Hydrogen in a hard sphere with a cubic field and a magnetic field

In atomic units and without spin, H = ½(p + A)² − 1/r + 20(x⁴ + y⁴ + z⁴ − 3x²y² − 3y²z² − 3z²x²), with A = 2(−y, x, 0), in the continuum ball r < 1, with ψ = 0 at its wall. Enclose E, the lowest level with L_z ≡ 0 mod 4 and even parity in z. Levels are counted within that sector.

Bounds are rounded outwards (lower ones and floors down, upper ones up). Gaps come from the printed numbers.

Split off U = 20(x⁴ + y⁴ + z⁴ − 3x²y² − 3y²z² − 3z²x²) + 2(x² + y²), which is at least −40/3 in the ball. The rest, including 2L_z, separates, and local energies bound its first levels:
level | orbital (m) | at least | with U = −40/3
1 | 1s | 2.37 | −10.97
2 | 3d (0) | 14.96 | 1.62
3 | 2s | 16.57 | 3.23
4 | 5g (−4) | 24.03 | 10.69
5 | 5g (0) | 32.03 | 18.69

Try f = (1 − r)Y(0, 0), where Y(ℓ, m) are normalized spherical harmonics with Condon–Shortley signs.
  (x⁴ + y⁴ + z⁴ − 3x²y² − 3y²z² − 3z²x²)Y(0, 0) = r⁴[(√70/42)Y(4, 4) + (1/3)Y(4, 0) + (√70/42)Y(4, −4)], and ⟨r⁴⟩ = 5/42.
  (x² + y²)Y(0, 0) = r²[(2/3)Y(0, 0) − (2√5/15)Y(2, 0)], and ⟨r²⟩ = 2/7.
With ⟨½p²⟩ = 5 and ⟨1/r⟩ = 5/2, E ≤ 5 − 2.5 + 8/21 ≤ 2.89, and the variance is 7.285. Temple's bound E ≥ ⟨H⟩ − variance/(ρ − ⟨H⟩) needs a floor ρ under level 2 but above ⟨H⟩, and 1.62 is too low.

To raise it, replace U by sU − (40/3)(1 − s), so that every level rises with s. A floor ρ for one level then stays valid at larger s. There, each negative root of (H − ρ)v = μ(H − ρ)²v in a basis gives a floor ρ + 1/μ for one of the levels below (Lehmann). With 144 polynomials, and each s chosen beforehand from their Ritz values:
s | floor used | new floors, from level 1 | seconds, given the matrices
0.5 | 18.69 for level 5 | −4.15, 9.06, 10.05, 18.18 | 0.008
1 | 18.18 for level 4 | 2.64, 16.34, 16.78 | 0.006
With ρ = 16.34 as the floor for level 2, the single function f gives about 2.881 − 7.285/13.46, so E ≥ 2.33. Three orthogonal functions, each normalized, do better:
function | row of H | row of H² | coefficient
(1 − r)Y(0, 0) | 2.881, 1.575, 1.247 | 15.585, 50.534, 59.343 | 50
(1 − r)(r − 1/2)Y(0, 0) | 1.575, 17.944, 1.885 | 50.534, 474.013, 139.887 | −5
r⁴(1 − r)Y(4, 0) | 1.247, 1.885, 39.682 | 59.343, 139.887, 2500.390 | −1
That mixture has ⟨H⟩ ≈ 6797.432/2526 ≈ 2.691, ⟨H²⟩ ≈ 23510.785/2526 ≈ 9.308 and variance 2.07, so 2.53 ≤ E ≤ 2.70.

Lehmann's lower bound is Temple's for the best mixture. Here it and Ritz's upper bound use polynomials in r, x, y and z that vanish at the wall, and Δ ≈ 13.7 is the distance to level 2.
degree | functions | Lehmann from 16.34 | Ritz | gap/Δ | seconds, given the matrices
1 | 1 | 2.33 | 2.89 | 0.041 | 0.002
2 | 2 | 2.52 | 2.72 | 0.015 | 0.002
3 | 4 | 2.56 | 2.71 | 0.011 | 0.002
4 | 6 | 2.611 | 2.706 | 0.0069 | 0.003
5 | 11 | 2.622 | 2.657 | 0.0026 | 0.003
7 | 24 | 2.6466 | 2.6477 | 8.0e-5 | 0.003
9 | 45 | 2.64721 | 2.64757 | 2.6e-5 | 0.004
11 | 76 | 2.6475376 | 2.6475411 | 2.6e-7 | 0.005
The first floor, 1.62, is below E itself.

The best function has ⟨x⁴ + y⁴ + z⁴ − 3x²y² − 3y²z² − 3z²x²⟩ ≈ −0.00571 (f has 0) and ⟨x² + y²⟩ ≈ 0.165 (f has 0.190), and its largest weights are 0.99791 on Y(0, 0), 0.00107 on Y(4, 0), 6.4e-4 on Y(4, −4), 2.2e-4 on Y(4, 4) and 1.6e-4 on Y(2, 0) (uncertified).

Scaling the applied fields:
factor | steps in s | level 2's floor before | after | lower | upper
0.1 | 1 | 13.62 | 14.94 | 2.3767 | 2.3768
0.3 | 1 | 10.96 | 15.35 | 2.3987 | 2.3988
0.7 | 1 | 5.62 | 15.92 | 2.5087 | 2.5088
1 | 2 | 1.62 | 16.34 | 2.6475 | 2.6476
1.3 | 3 | −2.38 | 16.64 | 2.8327 | 2.8328